Moment hierarchy for the spin-1/2 XY model on the line graph of the NbO net, J = (1, 1)

Spins 1/2 with Pauli matrices X, Y, Z sit on the infinite line graph of the NbO net (a site on each of its bonds, with two sites joined if those bonds meet). Its 3D cell has six sites (A1 to A6), and A4(−1,−1,−1) is A4 shifted by (−1,−1,−1) cells. Each cell's 18 bonds form two symmetry classes:
class 1, J₁ = 1: A1–A2, A1–A3, A1–A4, A1–A5, A2–A4(−1,−1,−1), A2–A5(0,−1,0), A2–A6(−1,−1,0), A3–A4(−1,0,0), A3–A5(0,0,1), A3–A6(−1,−1,0), A4–A6, A5–A6 (making a connected net)
class 2, J₂ = 1: A1–A6, A1–A6(−1,−1,0), A2–A3, A2–A3(0,−1,−1), A4–A5, A4–A5(1,0,1) (making chains)
H = Σ J (XᵢXⱼ + YᵢYⱼ) counts each bond once. Bound the ground-state energy per site, e.

Bounds and proved ranges are rounded outwards (lower ends down, upper ends up), and a tiny safety margin can shift even round values. Gaps and percentages come from the printed numbers.

Let t₁, t₂ be the means of ⟨XX + YY⟩ over each class. Then e = 2t₁ + t₂. Averaged over spin rotations about z, a bond has ⟨XX⟩ = ⟨YY⟩ = t/2. Squares give a first bound. Products are symmetrized, so that anticommuting strings cancel, and a string outside H is bounded by ±1.
Call A1 site 0 and A2, A3, A4, A5, A6, A6(−1,−1,0) sites 1 to 6, with T₁ = X₀X₁+X₀X₂+X₀X₃+X₀X₄+Y₀Y₁+Y₀Y₂+Y₀Y₃+Y₀Y₄ and T₂ = X₀X₅+X₀X₆+Y₀Y₅+Y₀Y₆. For V = 6.8 + T₁ + T₂,
  0 ≤ V² = 46.24 + 13.6 T₁ + 13.6 T₂ + T₁² + 2T₁T₂ + T₂².
On average T₁ = 4t₁, T₂ = 2t₂, T₁² ≤ 32 + 4t₂, T₁T₂ ≤ 8 + 4t₁ and T₂² ≤ 12, so 62.4 t₁ + 31.2 t₂ ≥ −106.24.
Multiplying by 0.03205 gives e ≥ −3.405 + R, with the remainder R = 0.00008 t₁ + 0.00004 t₂. Since t₁ ≥ −2 and t₂ ≥ −2, R ≥ −0.00024. So e ≥ −3.4053.

Any state bounds e from above. These repeat a unit along the given cell vectors, perhaps with commuting or disjoint gates on top, so that interval arithmetic can evaluate them on the infinite lattice.
optimized unit | repeated by | e ≤
six unentangled spins | (1,0,0) (0,1,0) (0,0,1) | −1 + 10⁻⁶
six spins with 18 commuting gates exp(−iθSᶻSᶻ), one a bond, in local axes | (1,0,0) (0,1,0) (0,0,1) | −1.3001
one 16-site and one 2-site cluster | (1,1,2) (1,0,0) (0,1,−1) | −1.2224
one 14-site and one 10-site cluster joined by five 4-site gates | (2,2,0) (1,0,1) (0,1,1) | −1.3348

The matrix ⟨P†Q⟩ over any list of operators is positive semidefinite in every state. A ground state averaged over symmetries keeps its energy, so entries can be equated under translations and 48 point operations, and many vanish or coincide by spin symmetries and time reversal. Optimizing over the remaining entries, or moments, is a semidefinite program, whose dual certificate is verified in interval arithmetic. The list is centred on A1, with 1 included, and reach is the sum of an operator's sites' distances from the centre, in bonds. For example, with A1, A2, A6, A3 as sites 0 to 3, the matrix's real part includes
P \ Q | X₀ | X₁ | X₂ | iZ₀Y₂ | iZ₀Y₃
X₀ | 1 | (1/2)t₁ | (1/2)t₂ | (1/2)t₂ | (1/2)t₁
X₁ | (1/2)t₁ | 1 | ⟨X₁X₂⟩ | 0 | 0
X₂ | (1/2)t₂ | ⟨X₁X₂⟩ | 1 | −⟨Z₀Z₂⟩ | 0
iZ₀Y₂ | (1/2)t₂ | 0 | −⟨Z₀Z₂⟩ | 1 | ⟨X₁X₂⟩
iZ₀Y₃ | (1/2)t₁ | 0 | 0 | ⟨X₁X₂⟩ | 1

rung | operators added (how many) | moments | e ≥ | relative gap to −1.3348 | uncertified t₁, t₂ | seconds
1 | X, Y, Z to reach 1 (21); H's own bond strings to reach 1 (12) | 10 | −1.6458 | 23% | −0.55, −0.55 | <0.1
2 | X, Y, Z to reach 2 (75); H's own bond strings to reach 4 (96) | 211 | −1.6458 | 23% | −0.55, −0.55 | <0.1
3 | other Pauli strings on bonds to reach 2 (84) | 301 | −1.6148 | 21% | −0.54, −0.54 | 0.2
4 | products of spins two steps apart to reach 2 (243) | 831 | −1.6127 | 21% | −0.54, −0.54 | 0.9
5 | three-spin products to reach 2 (405) | 831 | −1.5804 | 18% | −0.53, −0.53 | 2
6 | X, Y, Z to reach 3 (225); H's own bond strings to reach 5 (204); three-spin products to reach 3 (945) | 3672 | −1.4847 | 11% | −0.49, −0.49 | 34
Three-spin products live on connected triples.

Starting from rung 5's −1.5804, each group of operators is either dropped or extended by one shell, and the extensions' gains were used to choose rung 6:
operators | e ≥ if dropped | next reach (how many) | moments | e ≥ if extended
X, Y, Z | −1.5804 | 3 (225) | 1805 | −1.5772
H's own bond strings | −1.5839 | 5 (204) | 1449 | −1.5562
other Pauli strings on bonds | −1.5821 | 3 (210) | 1239 | −1.5703
products of spins two steps apart | −1.5821 | 3 (567) | 2245 | −1.5757
three-spin products | −1.6127 | 3 (945) | 1695 | −1.4849
Dropping three-spin products costs most, 0.0323 or 13% of that rung's gap. Of the extensions that were run, that of three-spin products gains most, 0.0955 or 39% of that rung's gap. Adding other Pauli strings on bonds gained 0.031 at first, but only 0.0017 of that is lost by dropping them now.

Rung 6 raises the −3.4053 worked out above to −1.4847, with a separate certificate that isn't printed. So −1.4847 ≤ e ≤ −1.3348, which is 0.3348 to 0.4847 below the unentangled state's −1. Minimizing and maximizing a mean under rung 5 and e ≤ −1.3348 bounds it too.
symmetry-averaged mean | rung 6, uncertified | best trial state | proved range
t₁ | −0.495 | −0.169 | −1.118 to 0.014
t₂ | −0.495 | −0.996 | −1.363 to 0.900
XX on A1–A2(0,1,0) (2 steps) | 0.066 | not run | −0.137 to 0.486
XX on A1–A2(1,1,0) (2 steps) | 0.065 | not run | −0.466 to 0.341
XX on A1–A6(−1,0,0) (3 steps) | −0.026 | not run | −0.777 to 0.744
XX on A1–A1(1,0,0) (3 steps) | −0.019 | not run | −0.781 to 0.759
XX on A1–A2(1,0,1) (4 steps) | 0.023 | not run | not run

At other values of J₂, rung 5 and a state with commuting gates, its repeating unit and angles chosen afresh for each row, give these bounds, beside the rung's uncertified means:
J₂ | e ≥ | e ≤ | relative gap | t₁ | t₂ | XX on A1–A2(0,1,0)
0.25 | −2.0097 | −1.9284 | 4.2% | −1.12 | 0.88 | 0.45
0.5 | −1.8001 | −1.7041 | 5.6% | −1.10 | 0.79 | 0.42
0.75 | −1.6299 | −1.4937 | 9.1% | −1.01 | 0.53 | 0.33
1.25 | −1.8378 | −1.5716 | 17% | −0.17 | −1.20 | 0.01
1.5 | −2.1492 | −1.8588 | 16% | −0.12 | −1.28 | 0.02
2 | −2.8026 | −2.4477 | 14% | −0.08 | −1.33 | 0.01